The equation of state of the Kondo lattice model on the triangular necklace

Spin-½ electrons move on an infinite one-dimensional lattice with sites A, B and C in each cell. Each site i also has a localized spin ½, labelled i′. Each cell's bonds, with the far end's cell offset in brackets, are of three types:
  α (in triangles): A–B, A–C, with t = 1
  β (in triangles): B–C, with t = 1
  γ (backbone): A–A(1), with t = 0.5
Coordination numbers are 4 for A, and 2 for B and C.

  H = −Σ_bonds t T_ij + Σ_sites J_K S_i·S_i′,

with T_ij = Σ_σ (c†_iσ c_jσ + h.c.), n_i = n_i↑ + n_i↓ and S_i the spin at i. Here J_K = 0.5. Let e(n) be the ground-state energy per site at n electrons per site. What do bounds on it prove about the chemical potential, the charge gap at n = 1 and phase separation?

Bounds are rounded outwards (lower ones down, upper ones up), the lines' intercepts down and trial values Φ up. Percentages come from the printed numbers.

Lower bounds come from Anderson's argument. In a symmetry-averaged state equivalent terms have equal means, so one cell of H − μ Σ n_i has the same mean as any cluster operator h with the same total coefficient for each type of term. That mean is at least the lowest level of h over all particle numbers, or the sum of these if several clusters share h. The equivalent sites are B ~ C. The coefficients are optimized on the sites A0 B0 C0 (I) and A0 B0 A1 (II), and then on A0 A1 B1 C1 A2, there with T_ij and S_i·S_j allowed on further pairs, in 2 s a point. Sites are named by position, so B1 is site B of cell 1. Upper bounds are from matrix-product states of bond dimension up to 56. The gap between the two is given relative to the energy that the upper bound gains over uncorrelated sites, filled at random so as to minimize just the on-site terms.

At n = 1, with sites numbered from 1 as listed, the coefficients on three sites, at μ = 0.64, round to
  h on I = −1.7(T_12 + T_13)/2 − T_23 + (S_2·S_2′ + S_3·S_3′)/2 − 0.68 n_1 − 1.28(n_2 + n_3)/2.
  h on II = −0.3 T_12 − 0.5 T_13 + 0.5 S_1·S_1′ + 0.03 n_1 + 0.01 n_3.
With 0, 1, 2, … electrons the lowest levels are about 0.00, −2.64, −4.936, −4.937, −4.926, −4.57, −3.92 on I; 0.00, −0.78, −1.154, −1.152, −1.149, −0.74, 0.08 on II. The proved minima give e ≥ [−4.9375 − 1.1543 + 0.64 × 3]/3 ≥ −1.391. A separate certificate, not shown, has less rounded coefficients, and its own minima over all particle numbers give −1.390.

The table's other lower bounds, including all those on 5 sites, come from separate certificates that are not shown. Unless stated otherwise, what follows uses the better lower bound in each row. Each certificate holds at every density, as a line of slope μ below e(n).
n | lower bound, 3 sites | lower bound, 5 sites | upper bound | uncorrelated sites | gap | the better bound's line
1/6 | −0.440 | −0.436 | −0.411 | −0.063 | 7.2% | −0.001 − 2.615n
1/3 | −0.868 | −0.821 | −0.780 | −0.125 | 6.3% | −0.08 − 2.223n
2/3 | −1.566 | −1.375 | −1.368 | −0.250 | 0.63% | −0.837 − 0.807n
1 | −1.390 | −1.254 | −1.208 | −0.375 | 5.5% | −2.026 + 0.772n
4/3 | −1.088 | −0.975 | −0.937 | −0.250 | 5.5% | −2.298 + 0.992n
5/3 | −0.610 | −0.567 | −0.522 | −0.125 | 11% | −2.681 + 1.268n
11/6 | −0.330 | −0.315 | −0.291 | −0.063 | 11% | −3.317 + 1.637n
Exactly, e(0) = 0 and e(2) = 0.

Since e is convex, its slopes on either side of n lie between those of any chords to a lower and a higher density. The best chords give:
  n = 1/6: μ ≥ (−0.436 − 0)/(1/6) ≥ −2.62 and μ ≤ (−0.780 + 0.436)/(1/6) ≤ −2.06
  n = 1/3: μ ≥ (−0.821 + 0.411)/(1/6) ≥ −2.46 and μ ≤ (−1.368 + 0.821)/(1/3) ≤ −1.64
  n = 2/3: μ ≥ (−1.375 + 0.780)/(1/3) ≥ −1.79 and μ ≤ (−1.208 + 1.375)/(1/3) ≤ 0.51
  n = 1: μ ≥ (−1.254 + 1.368)/(1/3) ≥ 0.34 and μ ≤ (−0.937 + 1.254)/(1/3) ≤ 0.96
  n = 4/3: μ ≥ (−0.975 + 1.208)/(1/3) ≥ 0.69 and μ ≤ (−0.522 + 0.975)/(1/3) ≤ 1.36
  n = 5/3: μ ≥ (−0.567 + 0.937)/(1/3) ≥ 1.11 and μ ≤ (−0.291 + 0.567)/(1/6) ≤ 1.66
  n = 11/6: μ ≥ (−0.315 + 0.937)/0.5 ≥ 1.24 and μ ≤ (0 + 0.315)/(1/6) ≤ 1.89
The charge gap at n = 1, the jump of the slope, is at most 0.96 − 0.34 = 0.62. Chords cannot show that it is positive.

If two densities coexist, e is linear between them. That rules out these pairs, and any that enclose them:
  0 and 1/3: mixed with weights 1/2 and 1/2, they have energy at least −0.4105, but e(1/6) ≤ −0.411;
  1/6 and 2/3: mixed with weights 2/3 and 1/3, they have energy at least −0.749, but e(1/3) ≤ −0.780;
  1/3 and 1: mixed with weights 1/2 and 1/2, they have energy at least −1.038, but e(2/3) ≤ −1.368;
  2/3 and 4/3: mixed with weights 1/2 and 1/2, they have energy at least −1.175, but e(1) ≤ −1.208;
  1 and 5/3: mixed with weights 1/2 and 1/2, they have energy at least −0.911, but e(4/3) ≤ −0.937;
  5/3 and 2: mixed with weights 1/2 and 1/2, they have energy at least −0.284, but e(11/6) ≤ −0.291.

At a given μ the density minimizes e − μn. A line a + sn and a trial value Φ of e − μn then require a + (s − μ)n ≤ Φ.
  At μ = −2 the state with n = 1/3 reaches −0.113, so n ≥ (−0.113 + 0.001)/(−2.615 + 2) ≥ 0.18 and n ≤ (−0.113 + 0.837)/(−0.807 + 2) ≤ 0.61.
  At μ = −1 the state with n = 2/3 reaches −0.701, so n ≥ (−0.701 + 0.080)/(−2.223 + 1) ≥ 0.50 and n ≤ (−0.701 + 0.837)/(−0.807 + 1) ≤ 0.71.
  At μ = 0 the state with n = 2/3 reaches −1.368, so n ≥ (−1.368 + 0.837)/(−0.807) ≥ 0.65 and n ≤ (−1.368 + 2.026)/0.772 ≤ 0.86.
  At μ = 1 the state with n = 4/3 reaches −2.270, so n ≥ (−2.270 + 2.026)/(0.772 − 1) ≥ 1.07 and n ≤ (−2.270 + 2.681)/(1.268 − 1) ≤ 1.54.